Order of two Bloch levels at Γ in a hexagonal lattice with space group P6̄m2

A particle in the infinite continuum has H = −∇² + V, with

V = 0.5 C₁ + 0.4 C₂ + 0.4 C₃
C₁ = sin x − sin y − sin(x − y)
C₂ = cos z
C₃ = [cos x + cos y + cos(x − y)] cos z

The coordinates are the phases bᵢ·r of the cell's reciprocal basis, so ∇² = ∂x² + ∂x∂y + ∂y² + 1.5∂z², with energies in units of ħ²b₁²/2m. Reciprocal vectors G = (h, j, l) have integer entries, and |G|² = h² + hj + j² + 1.5l².

At Bloch vector k = (0, 0, 0), sector A is even under (x, y, z) → (−x + y, −x, −z) and (x, x − y, z). Sector B is even under (−x + y, y, z), and odd under (x, x − y, −z). Bound their lowest levels, E_A and E_B, and Δ = E_B − E_A.

Bounds are rounded outwards (lower ones down, upper ones up). Percentages, and bounds on Δ for this V, come from the printed numbers.

Term by term V ≥ −(0.5×3 + 0.4×1 + 0.4×3) = −3.1, and subdividing the cell proves V ≥ v = −1.61.

Sector A has symmetrized waves of kinetic energy 0, 1, 1, …, of which nine are needed.

function | kinetic energy t | mean square
f₁ = 1 | 0 | 1
f₂ = cos x + cos y + cos(x − y) | 1 | 3/2
f₃ = sin x − sin y − sin(x − y) | 1 | 3/2
f₄ = cos z | 1.5 | 1/2
f₅ = [cos x + cos y + cos(x − y)] cos z | 2.5 | 3/4
f₆ = [sin x − sin y − sin(x − y)] cos z | 2.5 | 3/4
f₇ = cos(2x − y) + cos(x − 2y) + cos(x + y) | 3 | 3/2
f₈ = cos 2x + cos 2y + cos(2x − 2y) | 4 | 3/2
f₉ = [sin 2x − sin 2y − sin(2x − 2y)] cos z | 5.5 | 3/4

C₁f₁ = f₃
C₂f₁ = f₄
C₃f₁ = f₅
Vf₁ = 0.5 f₃ + 0.4 f₄ + 0.4 f₅
C₁f₃ = (3/2) f₁ − f₂ + f₇ − (1/2) f₈
C₂f₃ = f₆
C₃f₃ = −f₆ + (1/2) f₉
Vf₃ = 0.75 f₁ − 0.5 f₂ + 0.5 f₇ − 0.25 f₈ + 0.2 f₉

So f₁ has energy θ = 0, and squared couplings (after normalization) w₃ = 0.5²×(3/2) = 0.375, w₄ = 0.4²/2 = 0.08 and w₅ = 0.4²×(3/4) = 0.12. Orthogonal to f₁ and f₃, H ≥ t + v ≥ 1 − 1.61 = −0.61. So E = −0.84 is a lower bound if the Schur complement of H − E on f₁ and f₃ is nonnegative. Each other function lowers that by at most the product of its couplings over t + v − E, which leaves [[a, b], [b, c]], with
a = 0.84 − 0.08/0.73 − 0.12/1.73 ≥ 0.661
c = 2.76 − 0.375/0.23 − 0.375/2.23 − 0.09375/3.23 − 0.03/4.73 ≥ 0.926
b = 0.75
As a > 0 and ac ≥ b², E_A ≥ −0.84. From above, f₁ + u f₃ has energy (1.5 u + 1.5 u²)/(1 + 1.5 u²), and u = −0.39 gives E_A ≤ −0.29.

Sector B starts at t = 1.5, 2.5, 2.5, …, of which nine are needed.

function | t | mean square
g₁ = sin z | 1.5 | 1/2
g₂ = [sin x − sin y − sin(x − y)] sin z | 2.5 | 3/4
g₃ = [cos x + cos y + cos(x − y)] sin z | 2.5 | 3/4
g₄ = [cos(2x − y) + cos(x − 2y) + cos(x + y)] sin z | 4.5 | 3/4
g₅ = [cos 2x + cos 2y + cos(2x − 2y)] sin z | 5.5 | 3/4
g₆ = sin 2z | 6 | 1/2
g₇ = [sin x − sin y − sin(x − y)] sin 2z | 7 | 3/4
g₈ = [cos x + cos y + cos(x − y)] sin 2z | 7 | 3/4
g₉ = [sin 2x − sin 2y − sin(2x − 2y)] sin 2z | 10 | 3/4

C₁g₁ = g₂
C₂g₁ = (1/2) g₆
C₃g₁ = (1/2) g₈
Vg₁ = 0.5 g₂ + 0.2 g₆ + 0.2 g₈
C₁g₂ = (3/2) g₁ − g₃ + g₄ − (1/2) g₅
C₂g₂ = (1/2) g₇
C₃g₂ = −(1/2) g₇ + (1/4) g₉
Vg₂ = 0.75 g₁ − 0.5 g₃ + 0.5 g₄ − 0.25 g₅ + 0.1 g₉

Here θ = 1.5, and w₂ = 0.5²×(3/2) = 0.375, w₆ = 0.2² = 0.04 and w₈ = 0.2²×(3/2) = 0.06. Keeping g₁ and g₂, with E = 0.683 below 2.5 − 1.61:
a = 0.817 − 0.04/3.707 − 0.06/4.707 ≥ 0.7934
c = 2.7255 − 0.375/0.207 − 0.375/2.207 − 0.09375/3.207 − 0.015/7.707 ≥ 0.7128
b = 0.75
As a > 0 and ac ≥ b², E_B ≥ 0.683. From above, g₁ + u g₂ has energy (1.5 + 1.5 u + 3.75 u²)/(1 + 1.5 u²), and u = −0.39 gives E_B ≤ 1.210.

So far 0.973 ≤ Δ ≤ 2.05, which already puts A lower. Now let P project on a sector's n functions of least kinetic energy, listed above or not. Ritz's upper bound ignores the rest. Schur's lower bound keeps the couplings to them, but lowers V to −1.61 among them. Aronszajn's lowers W = V + 1.61 ≥ 0 to WP(PWP)⁻¹PW, and also bounds the second level, which Temple's inequality needs.

sector | n | Ritz (upper) | Schur | Aronszajn | Temple | (upper − best lower)/splitting | time
A | 1 | 0.00 | −1.04 | −0.85 | no bound | 55% | 5 ms
A | 3 | −0.32 | −0.56 | −0.49 | −0.98 | 11% | 5 ms
A | 7 | −0.3869 | −0.3951 | −0.3946 | −0.4261 | 0.50% | 5 ms
A | 17 | −0.392366 | −0.392472 | −0.392467 | −0.393482 | 0.0066% | 6 ms
A | 39 | −0.39245526 | −0.39245579 | −0.39245578 | −0.39246618 | 3.4×10⁻⁵% | 8 ms
B | 1 | 1.50 | 0.50 | 0.66 | no bound | 55% | 5 ms
B | 3 | 1.172 | 1.122 | 1.127 | 1.044 | 2.9% | 5 ms
B | 7 | 1.1463 | 1.1399 | 1.1402 | 1.1174 | 0.40% | 5 ms
B | 16 | 1.141631 | 1.141581 | 1.141582 | 1.141055 | 0.0032% | 5 ms
B | 38 | 1.14158745 | 1.14158737 | 1.14158737 | 1.14158593 | 5.2×10⁻⁶% | 7 ms

Hence 1.53404263 ≤ Δ ≤ 1.53404323, and A is lower. Among all the levels at this k (uncertified), E_A is band 1 and E_B is band 7.

First-order perturbation theory gives Δ = 1.5. Second order gives 0 − 0.375/1 − 0.08/1.5 − 0.12/2.5 ≈ −0.4763 for A, which is provably too low, by about 5.5% of |Δ|. For B it gives 1.5 − 0.375/1 − 0.04/4.5 − 0.06/5.5 ≈ 1.1052, which is provably too low, by about 2.4% of |Δ|.

With λV in place of V, the two unrounded second-order sums predict Δ ≈ 1.5 + 0.08154 λ².

λ | predicted | certified Δ
−1 | 1.58 | [1.53, 1.54]
0.25 | 1.51 | [1.50, 1.51]
0.5 | 1.52 | [1.51, 1.52]
1 | 1.58 | [1.53, 1.54]
2 | 1.83 | [1.53, 1.54]
4 | 2.80 | [1.54, 1.55]